A one-dimensional cluster ABC with contact forces

The real line holds one particle A of mass 1, one particle B of mass 2 and a fixed centre C. H = Σpᵢ²/2mᵢ + Σgᵢⱼδ(xᵢ − xⱼ) over three pairs (ħ = 1), where g(AB) = −1, g(AC) = −3 and g(BC) = −1. Is ABC stable, and where is the bottom E of its spectrum?

Decimal bounds, including those on the margin of stability, are rounded outwards (lower ones down, upper ones up). Percentages come from the printed bounds.

A pair of reduced mass μ has the cusp exp(−κ|x|), with κ = −μg: κ(AB) = 1 × 2/3 = 2/3, κ(AC) = 3 × 1 = 3 and κ(BC) = 1 × 2 = 2. So AB is bound at −½ × 2/3 × 1 = −1/3, AC is bound at −½ × 3 × 3 = −9/2 and BC is bound at −½ × 2 × 1 = −1.

Share each particle's kinetic energy equally among its attractive pairs (two for A, two for B), which then have reduced masses μ(AB) = 4/3, μ(AC) = 2 and μ(BC) = 4. That gives E ≥ −Σμg²/2 = −35/3 ≥ −11.6667.

Barta: E is at least the least Hψ/ψ of any positive ψ. The product ψ of the three cusps cancels every δ, and decays in each gap at the rate a = Σκ of the pairs spanning it. With vᵢ = −∂ᵢ ln ψ/mᵢ, the three orderings up to reflection have
ordering | a | v | Hψ/ψ = −Σ½mv² | probability
ABC | 11/3, 5 | −11/3, −2/3, 0 | −121/18 − 4/9 = −43/6 | 4/17
ACB | 11/3, 8/3 | −11/3, 0, 4/3 | −121/18 − 16/9 = −17/2 | 15/34
BAC | 8/3, 5 | −4/3, −7/3, 0 | −16/9 − 49/18 = −9/2 | 11/34
The least value, in ACB, proves E ≥ −17/2 = −8.5000. The probabilities go as 1/Πa, and averaging gives E ≤ −703/102 ≤ −6.8921.

The v need not be a gradient. Squaring ∂ᵢ + mᵢvᵢ proves E ≥ −max Σ½mv² whenever the separation speeds of two neighbours, before and after their exchange, add up to at least −2g: 2 for AB, 6 for AC and 2 for BC. The centre C keeps v = 0. The optimum rounds to this, with v reversed and negated in mirror images.
ordering | v | Σ½mv²
ABC | −3.61, −0.7, 0 | 7.00605
ACB | −3.27, 0, 1.3 | 7.03645
BAC | −1.82, −2.73, 0 | 7.03885
In ACB, for instance, AC has 3.27 + 2.73 = 6 with CAB and CB has 1.3 + 0.7 = 2 with ABC. Hence E ≥ −7.03885.

For an upper bound, let the rate in a gap depend freely on the two groups that it separates: a = 3.5 for A–BC, 2.9 for B–AC and 5.4 for C–AB.
ordering | probability | v | Σ½mv² | contacts Σga
ABC | 0.2458 | −3.5, −0.95, 0 | 7.028 | −3.5 − 5.4 = −8.9
ACB | 0.4576 | −3.5, 0, 1.45 | 8.228 | −10.5 − 2.9 = −13.4
BAC | 0.2966 | −1.45, −2.5, 0 | 5.228 | −2.9 − 16.2 = −19.1
The unrounded entries give E ≤ −6.9419, and sums of 3, 8 and 24 such functions give −6.9556, −6.9699 and −6.9724 (0.66 s).

Against E ≤ −6.9724, relative gaps are 67% for shared kinetic energy, 22% for Barta and 0.82% for the unrounded v, whose bound is −7.0294 (9 ms). Uncertified, the optimum's multipliers (and the trial state) give probability 0.493 (0.474) to ACB, 0.253 (0.283) to BAC and 0.254 (0.243) to ABC, while ⟨δ⟩ is 1.84 (1.74) for AB, 3.22 (3.20) for AC and 2.56 (2.60) for BC.

Thresholds are −9/2 for B + AC, −1 for A + BC and −1/3 for C + AB. So ABC is stable, by at least 2.4724 and at most 2.5294, against B + AC.